Two-sided bounds on the four lowest S levels of charges −3, −1, +6 with masses 1, 4, ∞

Particles 1, 2 and 3 have charges −3, −1, +6 and masses 1, 4, ∞, and move in continuous space. With ħ = 1,
H = p₁²/2 + p₂²/8 − 18/r₁ − 6/r₂ + 3/r₁₂,
where r₁ and r₂ are measured from particle 3.
The S sector has L = 0 and even parity. Its continuum starts at E∞ = −162, the 1s energy of the pair (1, 3). Enclose its lowest levels E₁ ≤ E₂ ≤ E₃ ≤ E₄, relative to the binding energies Bₖ = E∞ − Eₖ.

Bounds and the final ranges are rounded outwards (lower ends down, upper ends up). Gaps, shortfalls and percentages in the text come from the printed numbers, unless stated otherwise.

Dropping the repulsion. Removing the positive term 3/r₁₂ lowers every level and leaves the hydrogenic energies −162/n₁² − 72/n₂², of which those with both particles above 1s lie in the continuum. So E₁ ≥ −234.000 (1s1s), E₂ ≥ −180.000 (1s2s), E₃ ≥ −170.000 (1s3s), E₄ ≥ −166.500 (1s4s) and E₅ ≥ −164.880 (1s5s). Particle 1's orbital is named first. The radial functions begin 1s ∝ exp(−18r₁), 1s ∝ exp(−24r₂), 2s ∝ (1 − 12r₂) exp(−12r₂), 3s ∝ (1 − 16r₂ + 42.7r₂²) exp(−8r₂) and 4s ∝ (1 − 18r₂ + 72r₂² − 72r₂³) exp(−6r₂).

Bazley's projection. Part of the repulsion can be put back: summed over the lowest j of these states, Cauchy–Schwarz gives 1/r₁₂ ≥ Σ |m⟩(D⁻¹)ₘₙ⟨n| with Dₘₙ = ⟨m|r₁₂|n⟩. For 1s1s, 1s2s, 1s3s and 1s4s,
D ≈ [0.107, −0.0170, −0.00704, −0.00419; −0.0170, 0.265, −0.0735, −0.0307; −0.00704, −0.0735, 0.570, −0.156; −0.00419, −0.0307, −0.156, 1.00],
3D⁻¹ ≈ [28.4, 2.05, 0.695, 0.290; 2.05, 12.0, 1.75, 0.651; 0.695, 1.75, 5.76, 0.955; 0.290, 0.651, 0.955, 3.17],
whose diagonal keeps 74%, 83%, 82% and 78% of their mean repulsions 38.4, 14.5, 6.99 and 4.08. Adding such a matrix, unrounded, to the j energies and diagonalizing gives the bounds below, for some of the j tried. States left out keep their energies, and are named in brackets where they set a bound.
j | up to | E₁ ≥ | E₂ ≥ | E₃ ≥ | E₄ ≥ | E₅ ≥
1 | 1s1s | −206.016 | −180.000 (1s2s) | −170.000 (1s3s) | −166.500 (1s4s) | −164.880 (1s5s)
2 | 1s2s | −205.818 | −170.000 (1s3s) | −168.494 | −166.500 (1s4s) | −164.880 (1s5s)
4 | 1s4s | −205.757 | −168.635 | −164.880 (1s5s) | −164.555 | −164.000 (1s6s)
5 | 1s5s | −205.748 | −168.629 | −164.556 | −164.000 (1s6s) | −163.470 (1s7s)
6 | 1s6s | −205.744 | −168.626 | −164.555 | −163.470 (1s7s) | −163.346
7 | 1s7s | −205.741 | −168.624 | −164.555 | −163.346 | −163.125 (1s8s)
8 | 1s8s | −205.739 | −168.622 | −164.555 | −163.346 | −162.889 (1s9s)
9 | 1s9s | −205.737 | −168.621 | −164.555 | −163.346 | −162.830
16 | 1s16s | −205.733 | −168.619 | −164.554 | −163.346 | −162.830

Temple and Lehmann. Take the bound on E₅ as ρ = −162.83. No level lies between E₄ and ρ, so (H − E₄)(H + 162.83) ≥ 0. Any ψ with ⟨H⟩ < −162.83 and variance σ² then gives E₄ ≥ ⟨H⟩ − σ²/(−162.83 − ⟨H⟩). Temple's bound uses the fourth Rayleigh–Ritz function, and Lehmann's the function that maximizes the right-hand side, among
ψ = P(Ω) exp(−18r₁ − 2.3r₂) + P(Ω − 1) exp(−21r₁ − 21r₂),
where each P(n) is any polynomial of degree n in r₁, r₂, r₁₂ (absent for n < 0). For φ = exp(−18r₁ − 2.3r₂), with θᵢ the angle at particle i,
Hφ/φ ≈ −162.66 − 5.425/r₂ + 3/r₁₂,
[H, r₁₂]φ/φ ≈ −1.25/r₁₂ + 18 cos θ₁ + 0.575 cos θ₂,
so a factor 1 + 2.4r₁₂ cancels φ's pole at r₁₂ = 0. The table gives the Ritz upper bound, that function's variance, the two lower bounds, and the gap from Lehmann to Ritz.
Ω | terms | Ritz | σ² | Temple | Lehmann | gap/B₄ | seconds
1 | 5 | −0.8 | 10400 | – | – | – | 0.01
2 | 14 | −163.1819 | 38.2 | −272 | −164.08 | 0.70 | 0.02
3 | 30 | −163.2454 | 10.5 | −189 | −163.39 | 0.11 | 0.04
4 | 55 | −163.2690 | 2.21 | −168.4 | −163.326 | 0.045 | 0.1
5 | 91 | −163.2750 | 0.304 | −163.96 | −163.298 | 0.018 | 0.3
6 | 140 | −163.2759 | 0.0355 | −163.356 | −163.2815 | 0.0044 | 0.9
7 | 204 | −163.2760 | 0.00350 | −163.2839 | −163.2775 | 0.0012 | 2
8 | 285 | −163.27600 | 8.03e-4 | −163.2779 | −163.27668 | 5.3e-4 | 5
Up to Ω = 1 the Ritz value exceeds −162.83, so no lower bound is given. At Ω = 3, by the unrounded values, Lehmann gives up about 0.13 in ⟨H⟩ to cut σ² from 10.5 to 0.0758. Interval arithmetic certifies −163.27668 ≤ E₄ ≤ −163.27600, and the upper bound gives the scale B₄ ≈ 1.276.

A certificate of 11 terms:
ψ = (1 − 36.6r₂ + 106r₂² − 65r₂³) exp(−18r₁ − 2.3r₂) + (8.47 + 25.6r₁ + 25.8r₁₂ + 210r₂² + 102r₁² − 272r₂r₁₂ + 39.6r₁r₁₂) exp(−21r₁ − 21r₂)
has ⟨H⟩ ≈ −163.132 and σ² ≈ 0.0831. Subtracting 0.0831/0.302 gives E₄ ≥ −163.41, which is 0.11 B₄ short of the upper bound. Refitting without each term in turn, with unrounded coefficients, multiplies the shortfall by 1.1, 3.0, 4.3, 6.3, 1.5, 1.4, 1.6, 1.1, 1.1, 1.5, 1.0. With so few terms the bound is still weaker than Bazley's −163.346.

What mattered for E₄. With the space at Ω = 5 restricted in one way at a time, the unrounded bounds lie this far from the unrounded Ritz value at Ω = 8, in units of B₄:
restriction | terms | Ritz above | Lehmann below
full space | 91 | 7.3e-4 | 0.017
without exp(−21r₁ − 21r₂) | 56 | 0.060 | 0.061
no r₁₂ in P | 36 | 0.0034 | 0.060
even powers of r₁₂ in P | 56 | 0.0013 | 0.055
P linear in r₁₂ | 61 | 8.1e-4 | 0.043
P quadratic in r₁₂ | 77 | 7.3e-4 | 0.021
exact cusps for each exponential | 59 | 0.015 | 0.048

Level 3. The lower bound on E₄, rounded down, now serves as ρ = −163.28, with
ψ = P(Ω) exp(−18r₁ − 3.1r₂) + P(Ω − 1) exp(−21r₁ − 21r₂). Its first term has Hφ/φ ≈ −163.20 − 5.225/r₂ + 3/r₁₂.
Ω | terms | Ritz | σ² | Temple | Lehmann | gap/B₃ | seconds
1 | 5 | −162.5 | 1790 | – | – | – | 0.01
2 | 14 | −164.25 | 42.9 | −209 | −164.78 | 0.22 | 0.02
3 | 30 | −164.357 | 5.83 | −169.8 | −164.390 | 0.014 | 0.04
4 | 55 | −164.371 | 0.701 | −165.02 | −164.384 | 0.0055 | 0.1
5 | 91 | −164.3724 | 0.0579 | −164.426 | −164.3788 | 0.0027 | 0.4
6 | 140 | −164.37249 | 0.0102 | −164.3819 | −164.3751 | 0.0011 | 0.9
7 | 204 | −164.37249 | 0.00264 | −164.3750 | −164.3737 | 5.1e-4 | 2
8 | 285 | −164.37249 | 0.00135 | −164.3738 | −164.37307 | 2.4e-4 | 5
Up to Ω = 1 the Ritz value exceeds −163.28, so no lower bound is given. At Ω = 2, by the unrounded values, Lehmann gives up about 0.16 in ⟨H⟩ to cut σ² from 42.9 to 0.551. So −164.37307 ≤ E₃ ≤ −164.37249, and the upper bound gives the scale B₃ ≈ 2.372.

A certificate of 10 terms:
ψ = (1 − 12r₂ + 45r₂² + 0.2r₂r₁₂ − 43r₂³ − 0.3r₂²r₁₂) exp(−18r₁ − 3.1r₂) + (−0.92 − 6.4r₂ − 2.7r₁ − 22r₁r₂) exp(−21r₁ − 21r₂)
has ⟨H⟩ ≈ −163.5935 and σ² ≈ 0.2535. Subtracting 0.2535/0.3135 gives E₃ ≥ −164.403, which is 0.013 B₃ short of the upper bound. Refitted without each term in turn, the shortfall grows by factors of 1.9, 3.0, 6.3, 1.2, 15, 1.4, 1.7, 1.2, 1.4, 1.2.

Lehmann's bound on E₃ at Ω = 5, with other proved values of ρ, each rounded down, and its shortfall from the upper bound −164.37249:
level that ρ bounds, and how | ρ | E₃ ≥ | shortfall/B₃
E₄, Bazley, j = 5 | −164 | −164.4165 | 0.019
E₄, Bazley, j = 16 | −163.35 | −164.3873 | 0.0062
E₄, as above | −163.28 | −164.3788 | 0.0027
Taking E∞ for ρ, as if no level lay between, would return −162.8, which exceeds the upper bound and is false.

Level 2. The lower bound on E₃, rounded down, now serves as ρ = −164.38, with
ψ = P(Ω) exp(−18r₁ − 10r₂) + P(Ω − 1) exp(−21r₁ − 21r₂). Its first term has Hφ/φ ≈ −174.5 − 3.5/r₂ + 3/r₁₂.
Ω | terms | Ritz | σ² | Temple | Lehmann | gap/B₂ | seconds
1 | 5 | −167.24 | 182 | −231 | −189 | 3.7 | 0.01
2 | 14 | −167.82 | 33.9 | −177.7 | −170.6 | 0.47 | 0.02
3 | 30 | −167.87 | 1.85 | −168.41 | −168.05 | 0.031 | 0.05
4 | 55 | −167.879 | 0.207 | −167.939 | −167.900 | 0.0036 | 0.2
5 | 91 | −167.8794 | 0.0270 | −167.8872 | −167.8833 | 6.6e-4 | 0.4
6 | 140 | −167.87946 | 0.00930 | −167.8822 | −167.8808 | 2.3e-4 | 1
7 | 204 | −167.87946 | 0.00384 | −167.8806 | −167.88002 | 9.5e-5 | 2
8 | 285 | −167.87946926 | 0.0019624 | −167.88004 | −167.87974 | 4.6e-5 | 4
At Ω = 2, by the unrounded values, Lehmann gives up about 0.0092 in ⟨H⟩ to cut σ² from 33.9 to 9.35. So −167.87974 ≤ E₂ ≤ −167.87946926, and the upper bound gives the scale B₂ ≈ 5.879.

A certificate of 9 terms:
ψ = (1 − 6.3r₂ − 2.8r₂r₁₂ − 0.18r₁r₁₂ − 80r₂³) exp(−18r₁ − 10r₂) + (−8r₂ + 1.5r₁₂ − 28r₁r₂ + 8.2r₁r₁₂) exp(−21r₁ − 21r₂)
has ⟨H⟩ ≈ −167.74 and σ² ≈ 6.07. Subtracting 6.07/3.36 gives E₂ ≥ −169.6, which is 0.29 B₂ short of the upper bound. Refitted without each term in turn, the shortfall grows by factors of 3.3, 2.0, 1.9, 1.0, 4.8, 2.2, 1.9, 1.9, 1.1. With so few terms the bound is still weaker than Bazley's −168.619.

Uncertified moments of three trial functions for E₂, where a cusp is the mean logarithmic slope of ψ at contact:
function | Ritz, Ω = 2 | Lehmann, Ω = 2 | Ritz, Ω = 8
⟨r₁⟩ | 0.08353 | 0.08318 | 0.08372
⟨r₂⟩ | 0.3715 | 0.3742 | 0.3860
⟨r₁₂⟩ | 0.3833 | 0.3851 | 0.3976
⟨1/r₁₂⟩ | 3.266 | 3.152 | 3.181
cusp in r₁ (Kato's value: −18) | −17.81 | −17.97 | −18.00
cusp in r₂ (Kato's value: −24) | −23.04 | −23.95 | −24.00
cusp in r₁₂ (Kato's value: 2.4) | 1.77 | 1.91 | 2.38

Level 1. The lower bound on E₂, rounded down, now serves as ρ = −167.9, with
ψ = P(Ω) exp(−18r₁ − 17r₂) + P(Ω − 1) exp(−16r₁ − 24r₂) + P(Ω − 1) exp(−40r₁ − 40r₂). Its first term has Hφ/φ ≈ −198.125 − 1.75/r₂ + 3/r₁₂.
Ω | terms | Ritz | σ² | Temple | Lehmann | gap/B₁ | seconds
0 | 1 | −195 | 1230 | −241 | −241 | 1.3 | 0.01
1 | 6 | −198.0 | 185 | −204.2 | −202.4 | 0.12 | 0.01
2 | 18 | −198.165 | 26.2 | −199.04 | −198.61 | 0.012 | 0.03
3 | 40 | −198.174 | 2.73 | −198.265 | −198.222 | 0.0013 | 0.08
4 | 75 | −198.1753 | 0.243 | −198.1834 | −198.1800 | 1.3e-4 | 0.2
5 | 126 | −198.17539 | 0.0328 | −198.1765 | −198.17600 | 1.7e-5 | 0.7
6 | 196 | −198.175399 | 0.00703 | −198.17564 | −198.17553 | 3.6e-6 | 2
7 | 288 | −198.1753997 | 0.00232 | −198.175477 | −198.175441 | 1.1e-6 | 4
So −198.175441 ≤ E₁ ≤ −198.1753997, and the upper bound gives the scale B₁ ≈ 36.18.

A certificate of 8 terms:
ψ = (r₂ − 0.68r₁₂) exp(−18r₁ − 17r₂) + (0.47 + 1.5r₁₂ − 11r₁r₂ + 9.8r₂r₁₂ − 2.5r₁₂²) exp(−16r₁ − 24r₂) + (0.063) exp(−40r₁ − 40r₂)
has ⟨H⟩ ≈ −198.10 and σ² ≈ 38.9. Subtracting 38.9/30.2 gives E₁ ≥ −199.4, which is 0.034 B₁ short of the upper bound. Refitted without each term in turn, the shortfall grows by factors of 4.0, 1.3, 58, 2.7, 4.0, 1.5, 2.0, 3.6.

Where the slack in E₁ is. By quadrature, each range of the larger distance holds these shares of the Ritz function's probability and variance:
max(r₁, r₂) | probability at Ω = 5 | σ² at Ω = 1 | σ² at Ω = 5
below 0.03 | 1.1% | 18.7% | 25.9%
0.03 to 0.06 | 13.1% | 38.7% | 16.6%
0.06 to 0.1 | 34.8% | 21.2% | 22.6%
0.1 to 0.3 | 50.6% | 20.8% | 32.5%
above 0.3 | 0.4% | 0.6% | 2.4%

Bazley's slack. At j = 16, with an eigenvector of about 0.998 1s1s − 0.055 1s2s − 0.016 1s3s − 0.0076 1s4s + …, the bound E₁ ≥ −205.733 falls short of the best upper bound by 0.21 B₁. By the unrounded bounds, adding the single state 2s2s recovers 0.066% of the shortfall, 2p2p 0.93%, 2s3s 0.0084%, 2p3p 0.12%, 3s2s 0.0075% and 3p2p 0.092%. These gains needn't add, and these states together recover 1.7%.

What follows. Far out, particle 2 feels −3/r and has reduced mass 4, so B = 18/ν² defines an effective quantum number ν. The last 3 columns show how far each lower bound falls short of the best upper one, divided by that level's scale.
k | Bₖ | ν | no repulsion | Bazley | Lehmann
1 | 36.1753997 to 36.1754410 | 0.705 to 0.706 | 0.99 | 0.21 | 1.1e-6
2 | 5.87946926 to 5.87974000 | 1.749 to 1.750 | 2.1 | 0.13 | 4.6e-5
3 | 2.37249 to 2.37307 | 2.754 to 2.755 | 2.4 | 0.077 | 2.4e-4
4 | 1.27600 to 1.27668 | 3.754 to 3.756 | 2.5 | 0.055 | 5.3e-4